Testing whether energies add for a Coulomb-plus-quadratic potential in three dimensions

(a) A particle in three dimensions has H = −∇² + V with V = r²/4 − 10/r (ħ²/2m = 1). E₀ is its lowest energy with angular momentum ℓ = 1. Writing ψ = rYf(r), with Y a spherical harmonic, makes f a radial function in 5 dimensions, with ∇²f = f″ + 4f′/r and weight r⁴. Let e₁ and e₂ be the corresponding energies with V replaced by V₁ = r²/4 and by V₂ = −10/r. Prove or refute the claim E₀ ≥ e₁ + e₂.
(b) E₀ is its lowest energy with angular momentum ℓ = 3. Writing ψ = r³Yf(r), with Y a spherical harmonic, makes f a radial function in 9 dimensions, with ∇²f = f″ + 8f′/r and weight r⁸. The rest is as in (a).

Bounds are rounded outwards (lower ones down, upper ones up). Percentages and bounds on e₁ + e₂ come from the rounded numbers as printed.

(a) Adding the two Hamiltonians counts the kinetic energy twice, so the claim is not automatic. For real W(r), integrating ‖f′ + Wf‖² by parts gives H = A†A + U, with A = d/dr + W and U = V + div W − W², where div W = W′ + 4W/r (it is enough to treat f that vanish near r = 0). As A†A ≥ 0, H ≥ inf U, and a number lies under U if the difference can be written with no negative term.

For V₁. With W = ar, U = (1/4 − a²)r² + 5a, and inf U is largest near a = 0.500. For W = r/2,
  div W = 5/2 and W² = r²/4
  U = 5/2
so e₁ ≥ 5/2 = 2.5.

For V₂. With W = a, U = −a² + (4a − 10)/r, and inf U is largest near a = 2.50. For W = 5/2,
  div W = 10/r and W² = 25/4
  U = −25/4
so e₂ ≥ −25/4 = −6.25.

For V. The state f = e^(−ar) has ⟨rⁿ⁺¹⟩/⟨rⁿ⟩ = (n + 5)/(2a), and kinetic energy a². So ⟨H⟩ = a² + 15/(8a²) − 5a, which has a minimum near a = 2.61, and a = 5/2 gives E₀ ≤ 25/4 + 3/10 − 25/2 = −119/20 = −5.95.

So E₀ ≤ −5.95 < −3.75 ≤ e₁ + e₂, and the claim is false. Numerically (uncertified) e₁ ≈ 2.500, e₂ ≈ −6.250 and E₀ ≈ −5.967, so the sum is off by 33% of the kinetic energy (6.77).

(b) For real W(r), integrating ‖f′ + Wf‖² by parts gives H = A†A + U, with A = d/dr + W and U = V + div W − W², where div W = W′ + 8W/r (it is enough to treat f that vanish near r = 0).

For V₁. With W = ar, U = (1/4 − a²)r² + 9a, and inf U is largest near a = 0.500. For W = r/2,
  div W = 9/2 and W² = r²/4
  U = 9/2
so e₁ ≥ 9/2 = 4.5.

For V₂. With W = a, U = −a² + (8a − 10)/r, and inf U is largest near a = 1.25. For W = 5/4,
  div W = 10/r and W² = 25/16
  U = −25/16
so e₂ ≥ −25/16 > −1.57.

For V. Take f = φ = r² e^(−3r), so that f′/φ = 2/r − 3. Averaging over the normalized φ², ⟨rⁿ⁺¹⟩/⟨rⁿ⟩ = (n + 13)/6, so ⟨1/r²⟩ = 3/11, ⟨1/r⟩ = 1/2 and ⟨r²⟩ = 91/18. Then
  kinetic = ⟨9 − 12/r + 4/r²⟩ = 9 − 6 + 12/11 = 45/11
  potential = ⟨r²/4 − 10/r⟩ = 91/72 − 5 = −269/72
and E₀ ≤ 45/11 − 269/72 = 281/792 < 0.36.

So E₀ ≤ 0.36 < 2.93 ≤ e₁ + e₂, and the claim is false. Numerically (uncertified) e₁ ≈ 4.500, e₂ ≈ −1.562 and E₀ ≈ 0.325, so the sum is off by 69% of the kinetic energy (3.78).